Delsarte–Yudin bounds for 36 particles on the sphere S²³ with the exponential repulsion exp(−1.5r)

N = 36 classical particles lie on the unit sphere in ℝ²⁴, and r is the chord between two. The energy E sums exp(−1.5r) over all 630 pairs, and E₀ is its minimum.

Bounds are rounded outwards (lower ones down, upper ones up). Gaps come from the printed bounds.

Write exp(−1.5r) as f(t), with t = x·y = 1 − r²/2. The zonal polynomials of S²³ are P₁ = t, P₂ = (24t² − 1)/23, P₃ = (26t³ − 3t)/23, P₄ = (728t⁴ − 156t² + 3)/575, … By the addition theorem, each structure factor S_k = 1 + (1/18) Σ_pairs P_k(t) is a sum of squares. For h = Σ c_k P_k,
E = 648 c₀ − 18 h(1) + Σ_pairs (f − h) + 18 Σ_(k≥1) c_k S_k,
so E₀ ≥ 648 c₀ − 18 h(1) if h ≤ f and c₁, c₂, … ≥ 0.

Where should h touch f? The uniform moments are ⟨t^j⟩ = 0, 1/24, 0, … If S₁ to S_m vanished, a particle's 35 partners would have Σ t^j = 36⟨t^j⟩ − 1 = −1, 1/2, −1, … up to j = m. Rule m, the Gauss or Radau quadrature for these sums, puts w partners at each root t of a polynomial. As f's derivatives are nonnegative, its Hermite interpolant there is an h ≤ f. Each has c_k ≥ 0, and proves E₀ ≥ 18 Σ w f. The last column is the rule's own 1 + Σ w P_(m+1)(t), which no real configuration can make negative. All entries are calculated from the unrounded t and w.
m | polynomial | t (w) | f(t) | lower bound | S_(m+1)
1 | 35t + 1 | −1/35 (35) | 0.1163 | 73.281 | −0.49
2 | (t + 1)(68t + 1) | −1 (0.49), −0.015 (34.51) | 0.04979, 0.1180 | 73.750 | 0.57
At m = 3, 22t² + 46t + 1 has a root outside (−1, 1). Rule 2 has S₄ = 1.7, S₅ = 0.49, S₆ = 1.5, S₇ = 0.51, S₈ = 1.5, and nothing negative up to k = 14, so by duality those degrees add nothing.

For an explicit h of degree 2, round the nodes to −1, 0, 0 (doubled where h is tangent). Calculated unrounded and shown to 6 decimals, f's divided differences are
order 0: 0.049787, 0.119873, 0.119873
order 1: 0.070086, 0.127145
order 2: 0.057059
h = 0.049787 + 0.070086(t + 1) + 0.057059(t + 1)t
= 0.119873 + 0.127145t + 0.057059t²
= 0.122251 + 0.127145 P₁ + 0.054681 P₂.
Here f − h = (t + 1)t² f⁽³⁾(ξ)/6 ≥ 0, h(1) = 0.304077 and E₀ ≥ 73.74.

The best of 1000 numerical descents has, numerically, the same distances around every particle. Its pairs lie at t = −1/2 (×36), 0 (×594), where f = 0.07442, 0.1199. Its verified energy gives 73.750 ≤ E₀ ≤ 73.884. Random positions average 78.314, so the correlation energy (the amount that the upper bound saves) is 4.430. Relative to the correlation energy, the gap is 14% at degree 1 and 3.0% at 2.

Of the remaining gap of 0.134, Σ (f − h) supplies over 99.9% (all shares are uncertified, and from unrounded values). Here the trial's pairs are assigned to the relaxed optimum's nearest shell in t:
r | partners, relaxed | partners, trial | share of gap
1.425 | 34.5 | 35 | over 99.9%
2.000 | 0.49 | 0 | 0%
The S_k supply under 0.1%. Forbidding P_k at degree 2 adds the last column to the relative gap. A 0 means zero within the solvers' tolerance.
k | c_k | loss
1 | 0.126 | 957%
2 | 0.0535 | 11%
In every row, the relaxed S_k, trial S_k and share of gap are 0.

No slack term can exceed the gap, so a ground state has every r ≥ 0.62 (by interval bounds on the last f − h; the trial's least is 1.414) and S₁ ≤ 0.134/(18c₁) ≤ 0.060, or |Σx| ≤ 1.5.